Anticommuting sets for a multi-spin Ising model in a transverse field on a graph of six sites and eight bonds

Each site has a spin ½ with Pauli matrices X, Y, Z, and a string is a product of these. Enclose the lowest eigenvalue E₀ of
  (a) H = −Z₁Z₂Z₃ − Z₂Z₃Z₄ + 3Z₃Z₅Z₆ − 3X₁ − X₂ − 3X₃ − 3X₄ − 5X₅ − 5X₆
  (b) H = −Z₁Z₂Z₃ − Z₂Z₃Z₄ + 2Z₃Z₅Z₆ − 2X₁ − 2X₂ − X₃ − 2X₄ − 2X₅ − 2X₆

Bounds are rounded outwards (lower ones down, upper ones up). Percentages come from the rounded numbers as printed.

(a) Giving each term its own lowest eigenvalue, E₀ ≥ −25. These terms anticommute:
  Z₁Z₂Z₃ with X₁, X₂, X₃
  Z₂Z₃Z₄ with X₂, X₃, X₄
  Z₃Z₅Z₆ with X₃, X₅, X₆
A sum Σ aP of mutually anticommuting strings squares to Σ a², so it is at least −√(Σ a²). Splitting the terms into such groups,
  −3X₃ − Z₁Z₂Z₃ ≥ −√(9 + 1) = −√10
  −3X₄ − Z₂Z₃Z₄ ≥ −√(9 + 1) = −√10
  −5X₆ + 3Z₃Z₅Z₆ ≥ −√(25 + 9) = −√34
  −3X₁ − X₂ − 5X₅ ≥ −9 (term by term)
and E₀ ≥ −9 − 2√10 − √34 ≥ −21.1556.

Putting a = ⟨P⟩ gives Σ⟨P⟩² ≤ 1 on any such set. These inequalities can be added with weights, even where the sets overlap. The weighted sets
  3 × {Z₁Z₂Z₃, X₁}
  1 × {Z₁Z₂Z₃, X₂}
  1 × {Z₂Z₃Z₄, X₃}
  3 × {Z₂Z₃Z₄, X₄}
  2 × {Z₃Z₅Z₆, X₃}
  5 × {Z₃Z₅Z₆, X₅}
  5 × {Z₃Z₅Z₆, X₆}
add up to 4⟨Z₁Z₂Z₃⟩² + 4⟨Z₂Z₃Z₄⟩² + 12⟨Z₃Z₅Z₆⟩² + 3⟨X₁⟩² + ⟨X₂⟩² + 3⟨X₃⟩² + 3⟨X₄⟩² + 5⟨X₅⟩² + 5⟨X₆⟩² ≤ 20. By Cauchy–Schwarz, with each squared coupling divided by its coefficient in that sum,
  ⟨H⟩² ≤ 20·(1/4 + 1/4 + 9/12 + 9/3 + 1 + 9/3 + 9/3 + 25/5 + 25/5) = 425,
so E₀ ≥ −5√17 ≥ −20.6156.

For an upper bound, start from the state with X₁ = X₂ = X₃ = X₄ = X₅ = X₆ = 1. With c = cos θ and s = sin θ, U = exp(iθG/2) has U†PU = cP + i·sPG if P anticommutes with G. Apply U for
  G = Y₃Z₅Z₆, c₁ = 40/41, s₁ = −9/41
Only products of the fixed strings have nonzero means in the starting state, so ⟨Z₁Z₂Z₃⟩ = ⟨Z₂Z₃Z₄⟩ = 0, ⟨Z₃Z₅Z₆⟩ = s₁ = −9/41, ⟨X₁⟩ = ⟨X₂⟩ = ⟨X₄⟩ = 1, ⟨X₃⟩ = ⟨X₅⟩ = ⟨X₆⟩ = c₁ = 40/41. This gives ⟨H⟩ = 3·(−9/41) − 3 − 1 − 3·(40/41) − 3 − 5·(40/41) − 5·(40/41) = −834/41 ≤ −20.3414.

Hence −20.6156 ≤ E₀ ≤ −20.3414, a gap of 1.3% of the trial energy's depth below the spectrum's mean (at 0). Numerically (uncertified) E₀ ≈ −20.4870, so the upper bound has 53% of the slack. In the numerical ground state the sets have Σ⟨P⟩² ≈ 1.00, 0.98, 0.93, 1.00, 0.96, 1.00, 1.00. Equality in the bound would need, among other things, ⟨Z₁Z₂Z₃⟩ ≈ 0.24, ⟨Z₂Z₃Z₄⟩ ≈ 0.24 and ⟨Z₃Z₅Z₆⟩ ≈ −0.24, where that state has 0.15, 0.15 and −0.23.

(b) Term by term, E₀ ≥ −15. Grouping the terms,
  −2X₂ − Z₁Z₂Z₃ ≥ −√(4 + 1) = −√5
  −2X₄ − Z₂Z₃Z₄ ≥ −√(4 + 1) = −√5
  −2X₆ + 2Z₃Z₅Z₆ ≥ −√(4 + 4) = −2√2
  −2X₁ − X₃ − 2X₅ ≥ −5 (term by term)
and E₀ ≥ −5 − 2√2 − 2√5 ≥ −12.3006.

The weighted sets
  2 × {Z₁Z₂Z₃, X₁}
  1 × {Z₁Z₂Z₃, X₂}
  1 × {Z₂Z₃Z₄, X₂}
  2 × {Z₂Z₃Z₄, X₄}
  1 × {Z₃Z₅Z₆, X₃}
  2 × {Z₃Z₅Z₆, X₅}
  2 × {Z₃Z₅Z₆, X₆}
add up to 3⟨Z₁Z₂Z₃⟩² + 3⟨Z₂Z₃Z₄⟩² + 5⟨Z₃Z₅Z₆⟩² + 2⟨X₁⟩² + 2⟨X₂⟩² + ⟨X₃⟩² + 2⟨X₄⟩² + 2⟨X₅⟩² + 2⟨X₆⟩² ≤ 11. By Cauchy–Schwarz,
  ⟨H⟩² ≤ 11·(1/3 + 1/3 + 4/5 + 4/2 + 4/2 + 1 + 4/2 + 4/2 + 4/2) = 2057/15,
so E₀ ≥ −11.7104.

For an upper bound, start from the state with X₁ = X₂ = X₃ = X₄ = X₅ = X₆ = 1. Apply U in turn for
  G = Y₃Z₅Z₆, c₁ = 12/13, s₁ = −5/13
  G = Y₁Z₂Z₃, c₂ = 40/41, s₂ = 9/41
  G = Z₂Z₃Y₄, c₃ = 40/41, s₃ = 9/41
Then ⟨Z₁Z₂Z₃⟩ = s₂ = 9/41, ⟨Z₂Z₃Z₄⟩ = s₃ = 9/41, ⟨Z₃Z₅Z₆⟩ = s₁ = −5/13, ⟨X₁⟩ = c₂ = 40/41, ⟨X₂⟩ = c₂c₃ = 1600/1681, ⟨X₃⟩ = c₁c₂c₃ = 19200/21853, ⟨X₄⟩ = c₃ = 40/41, ⟨X₅⟩ = ⟨X₆⟩ = c₁ = 12/13. This gives ⟨H⟩ = −9/41 − 9/41 + 2·(−5/13) − 2·(40/41) − 2·(1600/1681) − 19200/21853 − 2·(40/41) − 2·(12/13) − 2·(12/13) ≤ −11.5852.

Hence −11.7104 ≤ E₀ ≤ −11.5852, a gap of 1.1% of the trial energy's depth below the spectrum's mean (at 0). Numerically E₀ ≈ −11.5896, so the lower bound has 96% of the slack. In the ground state the sets have Σ⟨P⟩² ≈ 1.00, 0.96, 0.96, 1.00, 0.93, 1.00, 1.00. Equality in the bound would need, among other things, ⟨Z₁Z₂Z₃⟩ ≈ 0.31, ⟨Z₂Z₃Z₄⟩ ≈ 0.31 and ⟨X₃⟩ ≈ 0.94, where that state has 0.21, 0.21 and 0.89.